The ground-state spin of spins 3/2 on a triangulated polyhedron with 8 vertices

All 8 sites have spin s = 3/2. H = Σ J Sᵢ·Sⱼ over 18 bonds:
J = 4 on 1–3, 2–3, 3–5, 3–8, 4–5, 4–8, 6–7
J = 1 on 1–2, 1–5, 1–7, 2–7, 2–8, 3–4, 4–6, 5–6, 5–7, 6–8, 7–8
Without diagonalizing, which total spin from 0 to 12 has the least energy E(S)? M is the total Sᶻ.

Bounds are rounded outwards (lower ones down, upper ones up). Differences and the percentage come from the printed bounds.

Lieb–Mattis fails on the loop 1–2–3–1, with its 3 antiferromagnetic bonds. A best collinear state turns 3, 4, 7 down and frustrates 1–2, 1–5, 2–8, 3–4, 5–6, 6–8, for an energy −87.75 + 2×13.5 = −60.75 and |M| = 3.

S(A) sums the spins on the sites A, and a ⊗ b → c gives the sizes of two spins and of their sum. In a coupled state Sᵢ acts as gᵢS(A) (projection theorem), with g = 1 at first. Joining A to B adds the energy K times the product S(A)·S(B), where K = Σ J gᵢgⱼ over the bonds between them:
  Align S(1,2) to 3: g = 1/2, inner bonds 1×2.25 = 2.25.
  Align S(5,8) to 3: g = 1/2.
  S₄ with S(5,8), 3/2 ⊗ 3 → 3/2: product (3.75 − 3.75 − 12)/2 = −6, K = 2×4×(1/2) = 4, energy −24; g scales by (3.75 − 6)/3.75 = −3/5 and 8/5.
  S(1,2) with S(4,5,8), 3 ⊗ 3/2 → 9/2: product (24.75 − 12 − 3.75)/2 = 4.5, K = 2×1×(1/2)×(4/5) = 0.8, energy 3.6; g scales by (12 + 4.5)/24.75 = 2/3 and 1/3.
  S(1,2,4,5,8) with S₃, 9/2 ⊗ 3/2 → 3: product (12 − 24.75 − 3.75)/2 = −8.25, K = 2×4×(1/3) + 1×(−1/5) + 2×4×(4/15) = 4.6, energy −37.95; g scales by (24.75 − 8.25)/12 = 11/8 and −3/8.
  S(1…5,8) with S₆, 3 ⊗ 3/2 → 9/2: product (24.75 − 12 − 3.75)/2 = 4.5, K = 1×(−11/40) + 2×1×(11/30) = 11/24, energy 2.0625; g scales by (12 + 4.5)/24.75 = 2/3 and 1/3.
  S(1…6,8) with S₇, 9/2 ⊗ 3/2 → 3: product (12 − 24.75 − 3.75)/2 = −8.25, K = 2×1×(11/36) + 2×1×(11/45) + 4×(1/3) = 73/30, energy −20.075.
So min E ≤ 2.25 − 24 + 3.6 − 37.95 + 2.0625 − 20.075 = −74.1125, with S = 3. A matrix-product state certifies E(3) ≤ −75.582. Any sector with a lower bound above that is out.

Split H − 10.05M into solvable pieces, whose minima add up to a lower bound. M′ is a piece's own M:
  1.15 S₄·S₅ − 2.3M′ is least at 3/2 ⊗ 3/2 → 1: 1.15×(−2.75) − 2.3×1 = −5.4625; likewise S₄·S₈
  0.1 S₄·S₆ − 0.2M′ is least at 3/2 ⊗ 3/2 → 1: 0.1×(−2.75) − 0.2×1 = −0.475
  1.7 S₆·S₇ − 1.7M′ is least at 3/2 ⊗ 3/2 → 0: 1.7×(−3.75) − 1.7×0 = −6.375
  1.5 S₃·S(1,2) − 3.75M′ is least at 3/2 ⊗ 3 → 3/2: 1.5×(−6) − 3.75×(3/2) = −14.625
  S₃·S(1,2,5,8) is least at 3/2 ⊗ 6 → 9/2: −10.5
  0.25 S₄·S(5,8) − 0.65M′ is least at 3/2 ⊗ 3 → 5/2: 0.25×(−3.5) − 0.65×(5/2) = −2.5
  0.1 S₇·S(1,6) − 0.25M′ is least at 3/2 ⊗ 3 → 3/2: 0.1×(−6) − 0.25×(3/2) = −0.975; likewise S₇·S(2,6)
  0.4 S₇·S(1,2,6) − 1.6M′ is least at 3/2 ⊗ 9/2 → 3: 0.4×(−8.25) − 1.6×3 = −8.1
  0.25 S(1,2,3)² − 1.25M′ is least at spin 3/2: 0.25×3.75 − 1.25×(3/2) = −0.9375
  0.25 S(1,2,7)² − 1.7M′ is least at spin 5/2: 0.25×8.75 − 1.7×(5/2) = −2.0625
  0.5 S(1,3,5)² − 1.5M′ is least at spin 1/2: 0.5×0.75 − 1.5×(1/2) = −0.375; likewise S(2,3,8)²
  0.25 S(3,4,5)² is least at spin 1/2: 0.25×0.75 = 0.1875; likewise S(3,4,8)²
  0.15 S(4,5,6)² − 0.75M′ is least at spin 3/2: 0.15×3.75 − 0.75×(3/2) = −0.5625; likewise S(4,6,8)²
  0.35 S(5,6,7)² − 1.75M′ is least at spin 3/2: 0.35×3.75 − 1.75×(3/2) = −1.3125; likewise S(6,7,8)²
  1.5 S(3,4)·S(5,8) − 2.05M′ is least at 3 ⊗ 3 → 1: 1.5×(−11) − 2.05×1 = −18.55
  0.3 S(4,7)·S(5,6,8) − 1.05M′ is least at 3 ⊗ 9/2 → 5/2: 0.3×(−14) − 1.05×(5/2) = −6.825
Bonds in several pieces get their full J: 2×0.5 = 1 on 1–2, 3–4; 1.5 + 2×1 + 0.5 = 4 on 1–3, 3–5; 0.5 + 0.4 + 0.1 = 1 on 1–7; 1.5 + 1.15 + 0.5 + 2×0.3 + 0.25 = 4 on 4–5; 3×0.3 + 0.1 = 1 on 4–6; 0.7 + 0.3 = 1 on 5–6, 5–7; 1.7 + 2×0.7 + 0.4 + 0.3 + 2×0.1 = 4 on 6–7 (and bonds equivalent by symmetry). The pieces' fields total 3.75 + 1.7 + 1.6 + 1.5 + 1.25 + 0.25 = 10.05 on 1, 2; 3.75 + 2.05 + 2×1.5 + 1.25 = 10.05 on 3; 2×2.3 + 2.05 + 1.05 + 2×0.75 + 0.65 + 0.2 = 10.05 on 4; 2.3 + 2.05 + 1.75 + 1.5 + 1.05 + 0.75 + 0.65 = 10.05 on 5, 8; 2×1.75 + 1.7 + 1.6 + 1.05 + 2×0.75 + 2×0.25 + 0.2 = 10.05 on 6; 2×1.75 + 2×1.7 + 1.6 + 1.05 + 2×0.25 = 10.05 on 7. Subtract the squares' s(s+1) terms, 33.75. The sum is −2×5.4625 − 0.475 − 6.375 − 14.625 − 10.5 − 2.5 − 2×0.975 − 8.1 − 0.9375 − 2.0625 − 2×0.375 + 2×0.1875 − 2×0.5625 − 2×1.3125 − 18.55 − 6.825 − 33.75 = −121.7, so at M = S, E(S) ≥ −121.7 + 10.05S. That reaches −75.582 at S ≈ 4.59, and excludes S ≥ 5.

A moment bound minimizes ⟨H⟩ requiring only ⟨O†O⟩ ≥ 0 for spin polynomials O of a given degree (at degree 3, scalars and vectors on connected sites), and that S² acts as S(S+1) in the moments used. Optimality adds two facts about a sector's lowest state: ⟨[H, Sᵢ·Sⱼ×Sₖ]⟩ = 0, and ⟨[O, [H, O]]⟩ ≥ 0 for O = Σ c Sᵢ·Sⱼ. Certified bounds on E(S) (costs are for S = 3), with a dash where one wasn't run:
S | multiplets | degree 1 (18 moments, <0.1 s) ≥ | degree 2 (244, 0.2 s) ≥ | + optimality (244, 0.3 s) ≥ | + degree 3 (2018, 8 s) ≥ | trial ≤
0 | 364 | −85.940 | −68.279 | – | – | –
1 | 1000 | −92.708 | −71.475 | – | – | –
2 | 1400 | −96.884 | −74.018 | −73.939 | −73.536 | −73.451
3 | 1505 | −100.260 | −75.712 | −75.683 | −75.585 | −75.582
4 | 1351 | −97.135 | −68.916 | −68.848 | −68.362 | −68.316
The spins not listed are already excluded.

Degree 1 removes none; degree 2 removes S = 0, 1, 2 and 4. E(3) is enclosed to 0.003 (0.0040% of 75.582). So the ground state has S = 3, as the collinear state suggests. The lowest level of another spin lies between −73.536 + 75.582 = 2.046 and −73.451 + 75.585 = 2.134 higher.

Uncertified mean ⟨Sᶻᵢ⟩ at M = S = 3 in the last relaxation (trial state in brackets): 1.35 (1.35) on {1,2}, −1.09 (−1.09) on {3}, −0.94 (−0.94) on {4}, 1.11 (1.11) on {5,8}, 1.13 (1.13) on {6}, −1.02 (−1.02) on {7}.